A sum of squares for spinless fermions on an infinite chain of period two

The c are fermion operators, and n = c†c. The number of particles is free. H is the sum of h over all shifts of the site numbers by multiples of 2. Enclose the ground-state energy per cell, e₀, for
  (a) h = −2n₁ − 2n₂ + n₁n₂ + 4n₂n₃ − (c†₁c₂ + 2c†₂c₃ + h.c.)
  (b) h = −2n₁ − 2n₂ − n₁n₂ + 2n₂n₃ − (2c†₁c₂ + 2c†₂c₃ + h.c.)

Bounds are rounded outwards (lower ones down, upper ones up). Percentages come from the rounded numbers as printed.

(a) The aim is to write the energy as a constant plus squares A†A, whose means cannot be negative. H is unchanged by complex conjugation and shifts. Average the ground state over the group that these generate, and write ≃ between operators that then have equal means. Then h ≃ −2n₁ − 2n₂ − 2c†₁c₂ − 4c†₂c₃ + n₁n₂ + 4n₂n₃. Take
  A₁ = c₁ − 4c₂ + 4c₃ − n₁c₂
    A₁†A₁ = n₁ + 16n₂ + 16n₃ + 9n₁n₂ − (4c†₁c₂ − 4c†₁c₃ + 16c†₂c₃ + 4n₁c†₂c₃ + h.c.) ≃ 17n₁ + 16n₂ − 8c†₁c₂ + 8c†₁c₃ − 32c†₂c₃ + 9n₁n₂ − 8n₁c†₂c₃
  A₂ = c†₁ + 4c†₂ + 3c†₃ − n₁c†₂
    A₂†A₂ = 26 − 8n₁ − 16n₂ − 9n₃ + 7n₁n₂ − (3c†₁c₂ + 3c†₁c₃ + 12c†₂c₃ − 3n₁c†₂c₃ + h.c.) ≃ 26 − 17n₁ − 16n₂ − 6c†₁c₂ − 6c†₁c₃ − 24c†₂c₃ + 7n₁n₂ + 6n₁c†₂c₃
  A₃ = n₂ + n₃ − 2n₄ − 2c†₃c₄ + c†₄c₃ + 8n₂n₃
    A₃†A₃ = n₂ + 2n₃ + 8n₄ + 98n₂n₃ − 4n₂n₄ − 9n₃n₄ − 32n₂n₃n₄ − (4c†₃c₄ + 17n₂c†₃c₄ + h.c.) ≃ 2n₁ + 9n₂ − 8c†₁c₂ − 9n₁n₂ + 98n₂n₃ − 4n₂n₄ − 34n₂c†₃c₄ − 32n₂n₃n₄
  A₄ = 9c†₂c†₃ + 2c†₂c†₄ (a Q condition, as squares of pairs c†c† are called)
    A₄†A₄ = 85 − 85n₂ − 81n₃ − 4n₄ + 81n₂n₃ + 4n₂n₄ − (18c†₃c₄ − 18n₂c†₃c₄ + h.c.) ≃ 85 − 81n₁ − 89n₂ − 36c†₁c₂ + 81n₂n₃ + 4n₂n₄ + 36n₂c†₃c₄
Let W = 3A₁†A₁ + 4A₂†A₂ + A₃†A₃ + A₄†A₄, and compare it with the energy term by term:
operator | coefficient in W | in 48h
c†₁c₂ | 3·(−8) + 4·(−6) − 8 − 36 = −92 | −96
c†₂c₃ | 3·(−32) + 4·(−24) = −192 | −192
n₁n₂ | 3·9 + 4·7 − 9 = 46 | 48
n₂n₃ | 98 + 81 = 179 | 192
n₁ | 3·17 + 4·(−17) + 2 − 81 = −96 | −96
n₂ | 3·16 + 4·(−16) + 9 − 89 = −96 | −96
c†₁c₃ | 3·8 + 4·(−6) = 0 | 0
n₁c†₂c₃ | 3·(−8) + 4·6 = 0 | 0
n₂n₄ | −4 + 4 = 0 | 0
n₂c†₃c₄ | −34 + 36 = 2 | 0
n₂n₃n₄ | −32 | 0
1 | 4·26 + 85 = 189 | 0
So 48h ≃ W − 189 − 4c†₁c₂ + 2n₁n₂ + 13n₂n₃ − 2n₂c†₃c₄ + 32n₂n₃n₄. As ⟨W⟩ ≥ 0 and products of n's have means in [0, 1] and the other terms in [−½, ½], e₀ ≥ (−189 − 2 − 1)/48 = −4.

For an upper bound, take the state (unnormalized; a ket lists its sites' occupations, and its own creation operators stand in the order of those sites), repeated every four sites:
  |1100⟩ + 7|1010⟩ + 6|1001⟩ + 6|0110⟩ + 7|0101⟩ + |0011⟩ on sites 2, 3, 4 and 5, with ⟨c†₂c₃⟩ = ⟨c†₄c₅⟩ = 21/43, ⟨n₅⟩ = ⟨n₂⟩ = ⟨n₃⟩ = ⟨n₄⟩ = 1/2, ⟨n₂n₃⟩ = ⟨n₄n₅⟩ = 1/172, ⟨c†₃c₄⟩ = 7/86, ⟨n₃n₄⟩ = 9/43
The blocks are created one after another. Between two of them, hopping has mean 0, and densities are independent. For two cells, this gives −8·(21/43) − 2·(7/86) = −175/43 from the hopping, (1/2)·(1/2) + 8·(1/172) + 9/43 = 87/172 from the interaction and −8·(1/2) = −4 from the site terms. So per cell ⟨h⟩ = −1301/344 ≤ −3.7819.

Hence −4 ≤ e₀ ≤ −3.7819, a gap of 11% of the energy that the trial state gains by hopping (2.035 per cell). A ring of 12 sites gives −3.827 (uncertified).

(b) Average as before. Then h ≃ −2n₁ − 2n₂ − 4c†₁c₂ − 4c†₂c₃ − n₁n₂ + 2n₂n₃. Take
  A₁ = 5c₂ − 8c₃ + 9c₄ − 5c₅
    A₁†A₁ = 25n₂ + 64n₃ + 81n₄ + 25n₅ − (40c†₂c₃ − 45c†₂c₄ + 25c†₂c₅ + 72c†₃c₄ − 40c†₃c₅ + 45c†₄c₅ + h.c.) ≃ 89n₁ + 106n₂ − 144c†₁c₂ + 80c†₁c₃ − 170c†₂c₃ + 90c†₂c₄ − 50c†₂c₅
  A₂ = 3c†₁ + 8c†₂ + 7c†₃ − c†₅
    A₂†A₂ = 123 − 9n₁ − 64n₂ − 49n₃ − n₅ − (24c†₁c₂ + 21c†₁c₃ − 3c†₁c₅ + 56c†₂c₃ − 8c†₂c₅ − 7c†₃c₅ + h.c.) ≃ 123 − 59n₁ − 64n₂ − 48c†₁c₂ − 28c†₁c₃ + 6c†₁c₅ − 112c†₂c₃ + 16c†₂c₅
  A₃ = 5c†₂ + 7c†₃ + 3c†₄
    A₃†A₃ = 83 − 25n₂ − 49n₃ − 9n₄ − (35c†₂c₃ + 15c†₂c₄ + 21c†₃c₄ + h.c.) ≃ 83 − 49n₁ − 34n₂ − 42c†₁c₂ − 70c†₂c₃ − 30c†₂c₄
  A₄ = 6n₁ − 5n₂ − 2n₃ − 5c†₁c₂ + 10c†₂c₁ − 6n₂n₃
    A₄†A₄ = 136n₁ + 50n₂ + 4n₃ − 185n₁n₂ − 24n₁n₃ + 140n₂n₃ − 72n₁n₂n₃ − (80c†₁c₂ + 70n₃c†₁c₂ + h.c.) ≃ 140n₁ + 50n₂ − 160c†₁c₂ − 185n₁n₂ − 24n₁n₃ + 140n₂n₃ − 140n₃c†₁c₂ − 72n₁n₂n₃
  A₅ = c†₁c†₃ + 3c†₂c†₃ (a Q condition)
    A₅†A₅ = 10 − n₁ − 9n₂ − 10n₃ + n₁n₃ + 9n₂n₃ − (3c†₁c₂ − 3n₃c†₁c₂ + h.c.) ≃ 10 − 11n₁ − 9n₂ − 6c†₁c₂ + n₁n₃ + 9n₂n₃ + 6n₃c†₁c₂
Let W = A₁†A₁ + 3A₂†A₂ + 3A₃†A₃ + A₄†A₄ + 24A₅†A₅:
operator | in W | in 180h
c†₁c₂ | −144 + 3·(−48) + 3·(−42) − 160 + 24·(−6) = −718 | −720
c†₂c₃ | −170 + 3·(−112) + 3·(−70) = −716 | −720
n₁n₂ | −185 | −180
n₂n₃ | 140 + 24·9 = 356 | 360
n₁ | 89 + 3·(−59) + 3·(−49) + 140 + 24·(−11) = −359 | −360
n₂ | 106 + 3·(−64) + 3·(−34) + 50 + 24·(−9) = −354 | −360
c†₂c₄ | 90 + 3·(−30) = 0 | 0
c†₂c₅ | −50 + 3·16 = −2 | 0
c†₁c₃ | 80 + 3·(−28) = −4 | 0
c†₁c₅ | 3·6 = 18 | 0
n₁n₃ | −24 + 24 = 0 | 0
n₁n₂n₃ | −72 | 0
n₃c†₁c₂ | −140 + 24·6 = 4 | 0
1 | 3·123 + 3·83 + 24·10 = 858 | 0
So 180h ≃ W − 858 − n₁ − 6n₂ − 2c†₁c₂ + 4c†₁c₃ − 18c†₁c₅ − 4c†₂c₃ + 2c†₂c₅ + 5n₁n₂ + 4n₂n₃ − 4n₃c†₁c₂ + 72n₁n₂n₃. Thus e₀ ≥ (−858 − 1 − 6 − 1 − 2 − 9 − 2 − 1 − 2)/180 = −49/10 = −4.9.

For an upper bound, take the state, repeated every four sites:
  |1100⟩ + 3|1010⟩ + 3|1001⟩ + 3|0110⟩ + 3|0101⟩ + |0011⟩ on sites 2, 3, 4 and 5, with ⟨c†₂c₃⟩ = ⟨c†₄c₅⟩ = 9/19, ⟨n₅⟩ = ⟨n₂⟩ = ⟨n₃⟩ = ⟨n₄⟩ = 1/2, ⟨n₂n₃⟩ = ⟨n₄n₅⟩ = 1/38, ⟨c†₃c₄⟩ = 3/19, ⟨n₃n₄⟩ = 9/38
For two cells, this gives −8·(9/19) − 4·(3/19) = −84/19 from the hopping, −(1/2)·(1/2) + 4·(1/38) − 9/38 = −29/76 from the interaction and −8·(1/2) = −4 from the site terms. So per cell ⟨h⟩ = −669/152 ≤ −4.4013.

Hence −4.9 ≤ e₀ ≤ −4.4013, a gap of 23% of the energy that the trial state gains by hopping (2.211 per cell). A ring of 12 sites gives −4.639.